Forces and potentials from energy bounds for ¹A′ and ³A′ in LiHeH⁴⁺ (triangle with sides R and 3R/2 at 120°, R = 1.25 bohr)

Two electrons move in the continuum around fixed nuclei: H is a distance R from Li and He is 3R/2 from it, at an angle of 120°, where R = 1.25. In atomic units Ĥ = h₁ + h₂ + 1/r₁₂, with h = −∇²/2 − 1/r_H − 3/r_Li − 2/r_He. Energies omit the nuclear repulsion, 3/1.25 + 6/1.875 + 2/2.724 ≈ 6.334. The point group is Cs, with H at (1.46, 0, 0), Li at (0.30, −0.46, 0) and He at (−1.18, 0.70, 0). In each of the sectors ¹A′ (totally symmetric) and ³A′, the levels are E₀ ≤ E₁ ≤ …, with each multiplet counted once. What does an enclosure of E₀ prove about the exact state?

Bounds are rounded outwards (lower ones and ρ down, upper ones up), and the factor 2λ + 2c − s is rounded up. Relative widths come from the printed numbers.

Certified lower bounds on the levels of h include −6.382 (1a′), −4.011 (2a′), −3.093 (3a′) and −2.544 (4a′). Their sums bound the levels of Ĥ, as the repulsion is positive. Bazley's projection, 1/r₁₂ ≥ (Q r₁₂ Q)⁻¹ with Q spanned by the pairs of 26 orbitals, restores part of it:

sector | some low configurations without repulsion | Bazley's E₀ ≥ | Bazley's E₁ ≥
¹A′ | (1a′)² −12.764, 1a′ 2a′ −10.393, 1a′ 3a′ −9.475 | −11.199 | −9.785
³A′ | 1a′ 2a′ −10.393, 1a′ 3a′ −9.475, 1a′ 4a′ −8.926 | −9.830 | −8.746

A normalized ψ of K correlated Gaussians has λ = ⟨Ĥ⟩ and r = (Ĥ − λ)ψ. Even with half its kinetic energy, h is certified to stay above −12. So with T the electrons' kinetic energy and any s > 0, Ĥ + c ≥ (T + s)/2 for c = 24 + s/2. Given ρ ≤ E₁ and μ ≥ ⟨r|(Ĥ + c)⁻¹|r⟩, the weighted Temple inequality bounds λ − E₀ by ε = μ(ρ + c)/(ρ − λ). Where Bazley's bound on E₀ is closer, ε is the distance to that. The part χ of ψ orthogonal to the exact state lies above ρ and has ⟨χ|Ĥ − E₀|χ⟩ ≤ ε, so ‖χ‖² ≤ b = ε/(ρ − λ) and ⟨χ|T|χ⟩ ≤ τ = 2ε + (2λ + 2c − s)b. By hydrogen's inequality ⟨χ|1/r|χ⟩ ≤ ‖χ‖‖∇χ‖, its 1/r₁₂ is at most √(bτ), and its Σ1/r over both electrons twice that. For an operator A ≥ 0, √⟨A⟩ obeys the triangle inequality, so the exact mean lies between the two values (√⟨ψ|A|ψ⟩ ± √⟨χ|A|χ⟩)², once the larger is divided by 1 − b. Each step is rounded outwards, with μ covering the rounding of λ, and each ± has one more unit in its last digit for the rounding of the root before it.

¹A′ has ρ = −9.785, s = 5 and c = 26.5. Some smaller bases give:

K | λ | μ | ε | b | τ | √(T in ψ) ± √τ | exact T
32 | −11.0571 | 0.00203 | 0.0267 | 0.0210 | 0.598 | 2.680 ± 0.775 | [3.6, 12.2]
64 | −11.05789 | 0.000260 | 0.00342 | 0.00269 | 0.0765 | 2.680 ± 0.278 | [5.7, 8.8]
128 | −11.057979 | 2.86×10⁻⁵ | 0.000376 | 0.000296 | 0.00842 | 2.6802 ± 0.0919 | [6.69, 7.69]

At K = 256 (44 s), λ = −11.0579887 and μ = 3.41×10⁻⁶. Rounding up, ε = 0.0000448, b = 0.0000448/1.2729887 = 3.52×10⁻⁵, τ = 2·0.0000448 + 25.89·3.52×10⁻⁵ = 0.00101 and √(bτ) = 0.000189.

A | mean in ψ | its root ± √(bound in χ) | exact mean | relative width
T | 7.18359 | 2.6802 ± 0.0319 | [7.01, 7.36] | 4.9%
1/r₁₂ | 1.53572 | 1.2392 ± 0.0139 | [1.501, 1.571] | 4.6%
Σ1/r_H | 1.63583 | 1.2790 ± 0.0196 | [1.58, 1.69] | 6.7%
Σ1/r_Li | 5.30091 | 2.3024 ± 0.0196 | [5.21, 5.40] | 3.6%
Σ1/r_He | 1.11936 | 1.0580 ± 0.0196 | [1.078, 1.162] | 7.5%

³A′ has ρ = −8.746, s = 5 and c = 26.5. Some smaller bases give:

K | λ | μ | ε | b | τ | √(T in ψ) ± √τ | exact T
32 | −9.8124 | 0.00242 | 0.0176 | 0.0166 | 0.507 | 2.581 ± 0.714 | [3.4, 11.1]
64 | −9.81340 | 0.000322 | 0.00536 | 0.00503 | 0.154 | 2.581 ± 0.394 | [4.7, 8.9]
128 | −9.813529 | 3.49×10⁻⁵ | 0.000581 | 0.000545 | 0.0167 | 2.581 ± 0.131 | [6.0, 7.4]

At K = 256 (47 s), λ = −9.8135414 and μ = 5.36×10⁻⁶. Rounding up, ε = 0.0000892, b = 0.0000892/1.0675414 = 8.36×10⁻⁵, τ = 2·0.0000892 + 28.38·8.36×10⁻⁵ = 0.00256 and √(bτ) = 0.000463.

A | mean in ψ | its root ± √(bound in χ) | exact mean | relative width
T | 6.66219 | 2.5811 ± 0.0507 | [6.40, 6.93] | 8.0%
1/r₁₂ | 0.55795 | 0.7470 ± 0.0217 | [0.526, 0.591] | 12%
Σ1/r_H | 1.21525 | 1.1024 ± 0.0306 | [1.14, 1.29] | 12%
Σ1/r_Li | 3.58083 | 1.8923 ± 0.0306 | [3.46, 3.70] | 6.7%
Σ1/r_He | 2.53797 | 1.5931 ± 0.0306 | [2.44, 2.64] | 7.9%

The total energy E is E₀ ∈ [λ − ε, λ] plus the centres' own [6.3341, 6.3342]. The virial theorem gives the force on a uniform stretch, −R dE/dR = E + ⟨T⟩:

state | E | E + ⟨T⟩ | dE/dR | the frame tends to
¹A′ | [−4.7240, −4.7237] | [2.2860, 2.6363] | [−2.11, −1.82] | expand
³A′ | [−3.4796, −3.4793] | [2.9204, 3.4507] | [−2.77, −2.33] | expand

The exact means are ordered as follows.
T: ³A′ < ¹A′
1/r₁₂: ³A′ < ¹A′
Σ1/r_H: ³A′ < ¹A′
Σ1/r_Li: ³A′ < ¹A′
Σ1/r_He: ¹A′ < ³A′